Six impenetrable particles of unequal masses

Point particles of masses 1, 4, 3, 6, 6 and 3 keep that order in a hard box of length 1. H = −Σ(1/mᵢ)∂ᵢ², and ψ vanishes at every contact, so this is a billiard in a 6-simplex. Bound its ground energy E, in units of π².

Bounds are rounded outwards (lower ones down, upper ones up). Percentages come from the printed bounds.

Equal masses m are free fermions with E = 91/m, and adding mass lowers E, so 91/6 ≤ E ≤ 91.

Let s₀, …, s₆ be the gaps. Their product φ is positive, and its local energy Hφ/φ, whose minimum is a lower bound (Barta), is 2/(s₀s₁) + 1/(2s₁s₂) + 2/(3s₂s₃) + 1/(3s₃s₄) + 1/(3s₄s₅) + 2/(3s₅s₆). Apply AM–GM with the weights (8, 2, 4, 3, 3, 5)/25. The resulting monomial is least at s = (8, 10, 6, 7, 6, 8, 5)/50, so π²E ≥ 8×25³/(5⁵·6¹²·7⁷·8²⁶·10¹⁰·12⁴·15⁵·18⁶)^(1/25), or E ≥ 20.15.

Dropping the kinetic energy of every (k + 1)-th particle turns it into a wall that may stand anywhere. A block between walls costs e/length², and by Hölder the blocks together cost at least (Σ∛e)³. Unequal blocks are triangles and tetrahedra, certified by finite elements. Their e and all cube roots are rounded down.

k | frozen particles | blocks' masses and e | cost
1 | 1, 3, 5 | (4) 1/4; (6) 1/6; (3) 1/3 | (0.629 + 0.550 + 0.693)³ ≥ 6.560
1 | 2, 4, 6 | (1) 1; (3) 1/3; (6) 1/6 | (1 + 0.693 + 0.550)³ ≥ 11.28
2 | 1, 4 | (4, 3) 1.450; (6, 3) 1.214 | (1.131 + 1.066)³ ≥ 10.60
2 | 2, 5 | (1) 1; (3, 6) 1.214; (3) 1/3 | (1 + 1.066 + 0.693)³ ≥ 21.00
2 | 3, 6 | (1, 4) 2.812; (6, 6) 5/6 | (1.411 + 0.941)³ ≥ 13.01
3 | 1, 5 | (4, 3, 6) 3.381; (3) 1/3 | (1.500 + 0.693)³ ≥ 10.54
3 | 2, 6 | (1) 1; (3, 6, 6) 3.054 | (1 + 1.450)³ ≥ 14.70
3 | 3 | (1, 4) 2.812; (6, 6, 3) 3.054 | (1.411 + 1.450)³ ≥ 23.41
3 | 4 | (1, 4, 3) 6.896; (6, 3) 1.214 | (1.903 + 1.066)³ ≥ 26.17

Each particle moves in k of its k + 1 rows, so E ≥ 6.560 + 11.28 ≥ 17.84, E ≥ (10.60 + 21.00 + 13.01)/2 ≥ 22.30 and E ≥ (10.54 + 14.70 + 23.41 + 26.17)/3 ≥ 24.94. From above, try Πsᵃ, with a power a for each gap.

gap | adjacent Σ1/m | a | Σ(1/m)/(2a − 1) | mean s
s₀ | 1 | 7/4 | 2/5 | 4.5/28.5 = 0.158
s₁ | 1 + 1/4 = 5/4 | 2 | 5/12 | 5/28.5 = 0.175
s₂ | 1/4 + 1/3 = 7/12 | 3/2 | 7/24 | 4/28.5 = 0.140
s₃ | 1/3 + 1/6 = 1/2 | 3/2 | 1/4 | 4/28.5 = 0.140
s₄ | 1/6 + 1/6 = 1/3 | 5/4 | 2/9 | 3.5/28.5 = 0.123
s₅ | 1/6 + 1/3 = 1/2 | 3/2 | 1/4 | 4/28.5 = 0.140
s₆ | 1/3 | 5/4 | 2/9 | 3.5/28.5 = 0.123

With Σ(2a + 1) = 28.5 and the fourth column's sum, Dirichlet's integral gives π²E ≤ 27.5×26.5×(739/360)/4. A polynomial factor improves on it:

degree | terms | E ≤ | excess over 26.17 | time
0 | 1 | 37.90 | 45% | 6 ms
1 | 7 | 37.41 | 43% | 7 ms
2 | 28 | 34.34 | 31% | 7 ms
3 | 84 | 33.62 | 28% | 20 ms

So 26.17 ≤ E ≤ 33.62, where the lower bound is the cost of freezing particle 4, since each row is a bound by itself. The last trial state has the mean gaps (0.169, 0.184, 0.144, 0.136, 0.118, 0.133, 0.116).